Raising a 2-RDM bound without knowing the answer: one C–C σ bond and two C–H σ bonds of 1,1-difluoroethane

1,1-difluoroethane (C₂H₄F₂, SMILES CC(F)F, with its heavy atoms numbered from the left). Bond lengths in Å: C1–C2 1.51; C1–H6, C1–H7 1.09. We keep 6 electrons in 6 localized RHF/6-31G* orbitals, and freeze the other 28. Filled in the mean field: 1 = σ(C1–C2), 2 = σ(C1–H6), 3 = σ(C1–H7). Empty: 4 = σ*(C1–C2), 5 = σ*(C1–H6), 6 = σ*(C1–H7).

H = Σ h_pq E_pq + ½ Σ (pq|rs)(E_pq E_rs − δ_qr E_ps), where E_pq = a_p†a_q + b_p†b_q, and a and b annihilate up and down electrons. Our bounds are for this finite model, defined by these rounded integrals, with h_pq = h_qp, (pq|rs) = (qp|rs) = (rs|pq) and all others zero. Repulsion integrals under 15 were replaced by their mean field. All energies are in millihartree.
h11 = −3113, h22 = −2971, h33 = −2971, h44 = −2155, h55 = −2106, h66 = −2106, h12 = −125, h13 = −125, h14 = −302, h15 = −50, h16 = −50, h23 = −137, h24 = −65, h25 = −345, h26 = −25, h34 = −65, h35 = −25, h36 = −345, h45 = 52, h46 = 52, h56 = 36
(11|11) = 729, (11|22) = 407, (11|33) = 407, (11|44) = 642, (11|55) = 412, (11|66) = 412, (22|22) = 690, (22|33) = 407, (22|44) = 416, (22|55) = 635, (22|66) = 416, (33|33) = 690, (33|44) = 416, (33|55) = 416, (33|66) = 635, (44|44) = 619, (44|55) = 422, (44|66) = 422, (55|55) = 636, (55|66) = 424, (66|66) = 636
(12|12) = 16, (13|13) = 16, (14|14) = 153, (15|15) = 17, (16|16) = 17, (23|23) = 17, (24|24) = 20, (25|25) = 155, (26|26) = 20, (34|34) = 20, (35|35) = 20, (36|36) = 155, (45|45) = 21, (46|46) = 21, (56|56) = 21
(11|14) = −21, (11|24) = 32, (11|25) = 93, (11|26) = −15, (11|34) = 32, (11|35) = −15, (11|36) = 93, (11|56) = −25, (22|12) = 23, (22|14) = 88, (22|15) = 25, (22|23) = 20, (22|35) = 27, (22|36) = 95, (22|46) = −24, (33|13) = 23, (33|14) = 88, (33|16) = 25, (33|23) = 20, (33|25) = 95, (33|26) = 27, (33|45) = −24, (44|24) = 23, (44|25) = 99, (44|34) = 23, (44|36) = 99, (44|56) = −19, (55|14) = 95, (55|15) = 17, (55|35) = 20, (55|36) = 100, (55|46) = −18, (66|14) = 95, (66|16) = 17, (66|25) = 100, (66|26) = 20, (66|45) = −18
(12|15) = 15, (12|24) = 15, (13|16) = 15, (13|34) = 15, (14|25) = 39, (14|36) = 39, (15|45) = 17, (16|46) = 17, (23|26) = 16, (23|35) = 16, (23|56) = 15, (24|45) = 17, (25|36) = 40, (26|35) = 15, (26|56) = 18, (34|46) = 17, (35|56) = 18

We want a good lower bound on the energy E of the lowest singlet, and will compare with a trial state only at the end. The variational 2-RDM (two-electron reduced density matrix) lower bound, or bootstrap, is a semidefinite program. Its unknowns are the one- and two-body moments (expectation values), and it minimizes ⟨H⟩ under conditions that the true state meets. The moments that it finds, the minimizer, need not be those of any state. They can be taken real, and averaged over spin rotations. We start with the sum rules ⟨N⟩ = 6, ⟨E_pq N⟩ = 6⟨E_pq⟩ and ⟨S²⟩ = 0, and with ⟨O†O⟩ ≥ 0 for every O that removes two electrons (the P condition), adds two (Q) or moves one (G). At each step we try further conditions, going on to larger ones, up to a limit, if none gains much. We shortlist them by their results, and from that list keep the cheapest that gains at least three quarters as much as the best.

For orbital 1, say, α1 = a1†a1, β1 = b1†b1, α1′ = 1 − α1, n1 = E11, m1 = 2 − n1, S1 is its spin, and s1 projects on single occupation. Numbers are computed in floating point unless they are called proved. Proved bounds are rounded outwards. Unproved energies and gains can be off by 1 in their last digit, as we round them so that they add up. Working uses the printed numbers, an expectation value given without working uses the unrounded moments, and a 0 may be a small number rounded.

Step 1. P, Q and G give −11264.938. We show a few of the moments, rounded, in units of 10⁻⁵.
moment | meaning | minimizer
m2 | holes in σ(C1–H6) | 1927
m3 | holes in σ(C1–H7) | 1927
n5 | electrons in σ*(C1–H6) | 1924
m2n5 | holes in σ(C1–H6) times electrons in σ*(C1–H6) | 3692
m3n6 | holes in σ(C1–H7) times electrons in σ*(C1–H7) | 3692
m1n4 | holes in σ(C1–C2) times electrons in σ*(C1–C2) | 3045
S1·S4 | spin correlation of σ(C1–C2) and σ*(C1–C2) | −92
S2·S5 | spin correlation of σ(C1–H6) and σ*(C1–H6) | −83
S3·S6 | spin correlation of σ(C1–H7) and σ*(C1–H7) | −83
E52² | a pair from σ(C1–H6) to σ*(C1–H6) | −18354
E63² | a pair from σ(C1–H7) to σ*(C1–H7) | −18354
E41² | a pair from σ(C1–C2) to σ*(C1–C2) | −16130

Erdahl's T1 condition is ⟨O†O + OO†⟩ ≥ 0 for any sum O of products of three annihilators. The three-body terms cancel. T2 is like T1, but for products of a creator followed by two annihilators. The negative eigenvalues of the whole T1 matrix, over spin orbitals, add up to −4980 in those units, with most weight on products of the orbitals 245 (6%), 346 (6%), 256 (6%) and 356 (6%). Those of T2 add up to −26441, led by 4†25 (3%), 4†36 (3%), 1†25 (3%) and 1†36 (3%).

To find the numbered tests, we scan thousands of simple inequalities at the minimizer, and pick a few that it breaks, favouring short ones with a large estimated gain.

(1) The spin of σ(C1–H6) can't pair fully with σ(C1–H7) and σ*(C1–H6) at once. They have spin j ≤ 1, and its product with a spin ½ is at least −(j + 1)/2. So S2·(S3 + S5) ≥ −s2.
⟨s2 + S2·S3 + S2·S5⟩ = 127 + (−70) + (−83) = −26, which is impossible.

(2) This tests the amplitude for moving two electrons from σ(C1–H7) and σ*(C1–H6) to σ(C1–H6) and σ*(C1–H7) with the T2 operators u = b2†a2a5, v = b2†a3a6 and w = b3†a2a6, writing (u,v) for ⟨u†v + vu†⟩.
(u,u) = ⟨α2β2′α5 + α2′β2α5′⟩ = ⟨α2′ − α2′β2′ − α2′α5 + β2′α5⟩ = 964 − 900 − 951 + 895 = 8
(v,v) = ⟨β2′α3α6 + β2α3′α6′⟩ = ⟨α3′ − β2′α3′ + β2′α6 − α3′α6⟩ = 964 − 213 + 212 − 951 = 12
(w,w) = ⟨α2β3′α6 + α2′β3α6′⟩ = ⟨α2′ − α2′β3′ − α2′α6 + β3′α6⟩ = 964 − 213 − 169 + 895 = 1477
(u,v) = ⟨a3†a6†a5a2⟩ = −8
(u,w) = ⟨−a6†b2†b3a5⟩ = 329
(v,w) = ⟨−a3†b3†b2a2⟩ = −148
For O = 9u − 3v − 2w, (O,O) = 81(8) + 9(12) + 4(1477) − 54(−8) − 36(329) + 12(−148) = −6524, which is impossible.

(3) The spin of σ*(C1–H7) can couple to σ(C1–H6) only while that holds one electron, and S2·S6 is −¾ in a singlet and ¼ in a triplet. So S2·S6 ≤ ¼ s2.
⟨¼ s2 − S2·S6⟩ = ¼(127) − 65 ≈ −33, which is impossible.

T2′ extends T2 by letting each of its two squares add its own single annihilators, on any of the same orbitals, to O. Three sets in braces give the orbitals for each of O's three factors. Doublet or quartet limits O to that spin. We can ask that a few orbitals have a positive reduced density matrix, with only the electron numbers and spins that the other orbitals can complete. Its higher moments are new unknowns, shared with any other condition on those orbitals.
A condition's cost is its number of Lagrange multipliers: one for an equation or inequality, and r(r + 1)/2 for each spin block with r rows, which makes 2034 for P, Q and G. Its least eigenvalue is that of its matrix at the current minimizer, in the moments' units, with a row for each distinct product of operators. Its gain is the rise in the bound when we add it and solve again. A density matrix has a row for each allowed state. Higher moments are chosen to make the least eigenvalue as large as possible, even where kept conditions share them.
To search for good orbitals for a type of condition, we estimate the gains of many choices, solve with up to three of the most promising, and list the best. Other candidates may just take the orbitals of a numbered test. In all we solve with 12 conditions, and list 6.
condition | cost | least eigenvalue | gain
(1) alone | 1 | – | 0.007
(2) alone | 1 | – | 0.307
density matrix of {2,6} | 15 | −17 | 0.011
(1) for every choice of orbitals | 60 | – | 0.009
doublet T1 on {5,6}{2,3,5}{2,3,6} | 171 | −118 | 0.864
T2′ on {1,3,4}†{4}{1,3} | 192 | −75 | 0.100
We keep doublet T1 on {5,6}{2,3,5}{2,3,6}, and the bound rises to −11264.074.

Step 2. The unit is now 10⁻⁴. From here on we mostly pick moments that have changed a lot, or that a test below depends on.
moment | meaning | last minimizer | minimizer
m2n6 | holes in σ(C1–H6) times electrons in σ*(C1–H7) | 76 | 56
n4n5 | electrons in σ*(C1–C2) times electrons in σ*(C1–H6) | 65 | 70
n5n6 | electrons in σ*(C1–H6) times electrons in σ*(C1–H7) | 74 | 51
S1·S5 | spin correlation of σ(C1–C2) and σ*(C1–H6) | −1 | −2
E41² | a pair from σ(C1–C2) to σ*(C1–C2) | −1613 | −1625

The negative eigenvalues of T1 add up to −442, led by 245 (8%), 346 (8%), 125 (7%) and 136 (7%). Those of T2 add up to −2234, led by 1†25 (3%), 1†36 (3%), 5†14 (3%) and 6†14 (3%).

(4) This tests the amplitude for moving a pair from σ*(C1–C2) to σ*(C1–H6) with the T2 operators u = b5†a1a4 and v = b4†a1a5.
(u,u) = ⟨α1α4β5′ + α1′α4′β5⟩ = ⟨α4 − α1′α4 + α1′β5 − α4β5⟩ = 82 − 80 + 17 − 17 = 2
(v,v) = ⟨α1β4′α5 + α1′β4α5′⟩ = ⟨α5 + α1′β4 − α1′α5 − β4α5⟩ = 94 + 73 − 18 − 17 = 132
(u,v) = ⟨−a5†b5†b4a4⟩ = −34
For O = 5u + v, (O,O) = 25(2) + 132 + 10(−34) = −158, which is impossible.

We solve with 12 conditions, and list 7.
condition | cost | least eigenvalue | gain
(2) alone | 1 | – | 0.000
(4) with any coefficients | 3 | −6.7 | 0.124
doublet T1 on {4}{1,2,3}{1,2,3,4} | 78 | −13 | 0.499
density matrix of {1,3,4} | 105 | −0.75 | 0.234
T2′ on {4,6}†{1}{4,6} | 115 | −7.1 | 0.130
(4) for every choice of orbitals | 120 | – | 0.306
density matrices of {1,3,4}, {1,3,6} and {1,4,5} | 315 | −0.96 | 0.505
The last addition has cut the gain of (2) from 0.307 to 0.000. We keep doublet T1 on {4}{1,2,3}{1,2,3,4}, and the bound rises to −11263.575.

Step 3.
moment | meaning | last minimizer | minimizer
S1·S5 | spin correlation of σ(C1–C2) and σ*(C1–H6) | −2 | 3
S4·S5 | spin correlation of σ*(C1–C2) and σ*(C1–H6) | 1 | −5
S4·S6 | spin correlation of σ*(C1–C2) and σ*(C1–H7) | 1 | −5
E21 | an electron from σ(C1–C2) to σ(C1–H6) | 23 | 26
E31 | an electron from σ(C1–C2) to σ(C1–H7) | 23 | 26

The negative eigenvalues of T1 add up to −351, led by 125 (11%), 136 (11%), 245 (10%) and 346 (10%). Those of T2 add up to −1635, led by 4†25 (3%), 4†36 (3%), 1†25 (3%) and 1†36 (3%).

(5) This tests the amplitude for moving two electrons from σ(C1–H7) and σ*(C1–C2) to σ(C1–C2) and σ*(C1–H7) with the T2 operators u = b6†a4a6, v = b5†a4a5, w = b1†a3a6 and x = b3†a1a6.
(u,u) = ⟨α4α6β6′ + α4′α6′β6⟩ = ⟨β6 + α4α6 − α4β6 − α6β6⟩ = 93 + 15 − 18 − 83 = 7
(v,v) = ⟨α4α5β5′ + α4′α5′β5⟩ = ⟨β5 + α4α5 − α4β5 − α5β5⟩ = 93 + 15 − 18 − 83 = 7
(w,w) = ⟨β1′α3α6 + β1α3′α6′⟩ = ⟨α3′ − β1′α3′ + β1′α6 − α3′α6⟩ = 94 − 17 + 18 − 90 = 5
(x,x) = ⟨α1β3′α6 + α1′β3α6′⟩ = ⟨α1′ − α1′β3′ − α1′α6 + β3′α6⟩ = 79 − 17 − 16 + 83 = 129
(u,v) = ⟨−a5†b6†b5a6⟩ = −5
(u,w) = ⟨−a3†b6†b1a4⟩ = 1
(u,x) = ⟨−a1†b6†b3a4⟩ = −31
(v,w) = 0
(v,x) = 0
(w,x) = ⟨−a3†b3†b1a1⟩ = −21
For O = 7u + 4v + 3w + 2x, (O,O) = 49(7) + 16(7) + 9(5) + 4(129) + 56(−5) + 42(1) + 28(−31) + 24(0) + 16(0) + 12(−21) = −342, which is impossible.

Braces limit O to some orbitals.
We solve with 21 conditions, and list 10.
condition | cost | least eigenvalue | gain
(5) alone | 1 | – | 0.014
(5) with any coefficients | 10 | −5.0 | 0.014
density matrices of {1,3,6} and {2,4,5} | 210 | −0.48 | 0.081
doublet T1 on {1,3}{3,5}{2,4,6} | 231 | −11 | 0.091
quartet T2 on {1,2,3,4,5,6}†{1,4,6}{3,4,6} | 666 | −10 | 0.129
T2′ on {2,4,6}†{1,3}{4,6} | 673 | −11 | 0.046
T1 on {1,2,3,5,6} | 875 | −10 | 0.328
density matrices of {1,4,5,6} and {2,3,5,6} | 1720 | −0.48 | 0.601
T2′ on {1,2,3}†{4,5,6}{1,4,5,6} | 1824 | −12 | 0.515
doublet T1 | 2485 | −21 | 0.806
We keep doublet T1, and the bound rises to −11262.769.

Step 4.
moment | meaning | last minimizer | minimizer
m2n4 | holes in σ(C1–H6) times electrons in σ*(C1–C2) | 72 | 19
m3n4 | holes in σ(C1–H7) times electrons in σ*(C1–C2) | 72 | 19
n4n5 | electrons in σ*(C1–C2) times electrons in σ*(C1–H6) | 66 | 15
E54² | a pair from σ*(C1–C2) to σ*(C1–H6) | 45 | 28
E52E63 | electrons from σ(C1–H6) to σ*(C1–H6) and from σ(C1–H7) to σ*(C1–H7) | −520 | −567

The negative eigenvalues of T1 add up to −3, led by 124 (13%), 134 (13%), 256 (13%) and 356 (13%). Those of T2 add up to −109, led by 4†14 (8%), 5†25 (4%), 6†36 (4%) and 2†25 (4%).

We solve with 9 conditions, and list 7.
condition | cost | least eigenvalue | gain
density matrix of {2,3,5,6} | 860 | −0.08 | 0.090
density matrices of {1,4,5,6} and {2,3,5,6} | 1720 | −0.08 | 0.094
density matrices of {1,2,3,4} and {2,3,5,6} | 1720 | −0.08 | 0.101
quartet T2 on {2,3,5,6}†{1,3,4,5,6}{2,3,4,5,6} | 1830 | −1.8 | 0.094
all of T1 | 2695 | −0.22 | 0.001
T2 on {1,2,3,5,6}†{2,3,5}{1,2,3,6} | 6085 | −1.8 | 0.089
T2′ on {1,2,3,5,6}†{1,2,3}{1,2,3,4,5,6} | 12708 | −4.2 | 0.164
We keep T2′ on {1,2,3,5,6}†{1,2,3}{1,2,3,4,5,6}, and the bound rises to −11262.605.

We stop here, as the conditions' gains have become small next to their total so far.

How much is still missing? The bound has risen by 2.333, while the sum of T2's negative eigenvalues, in units of 10⁻⁴, has gone from −2644 to −14. But that sum can't see what T2 itself misses, so a small one doesn't mean a small gap. To know, we need an upper bound.
A configuration lists the number of electrons in each orbital. The upper bound comes from a trial state, here the lowest singlet eigenvector, at −11262.391. Its main configurations, with their weights rounded down, are 222000 97.4%, 202020 0.76%, 220002 0.76%, 022200 0.62%, 211011 0.10%, 112110 0.08%. So the gap was 2.547 and is now 0.214, with 92% of it closed.

These four additions cost 15442. Leaving out each addition in turn would lose 0.000, 0.000, 0.034 and 0.164. So doublet T1 on {5,6}{2,3,5}{2,3,6}, for one, could now be dropped. For comparison, P, Q and G would leave 0.377 with all of T1 at a cost of 2695, or 0.025 with all of T2′ at a cost of 30201.

For the conditions that we kept, the Lagrange multipliers write H as a constant plus terms with nonnegative expectation values (a sum-of-squares certificate, too long to print). Rounding them and the trial state, checking in exact arithmetic and rounding the result outwards proves −11262.605 ≤ E ≤ −11262.391.
Evaluating the certificate in the trial state shows where the remaining gap is, rounded so as to add up: 0.011 in P, 0.008 in Q, 0.106 in G, 0.008 in doublet T1 and 0.081 in T2′ on {1,2,3,5,6}†{1,2,3}{1,2,3,4,5,6}. The other conditions have under 0.001 each.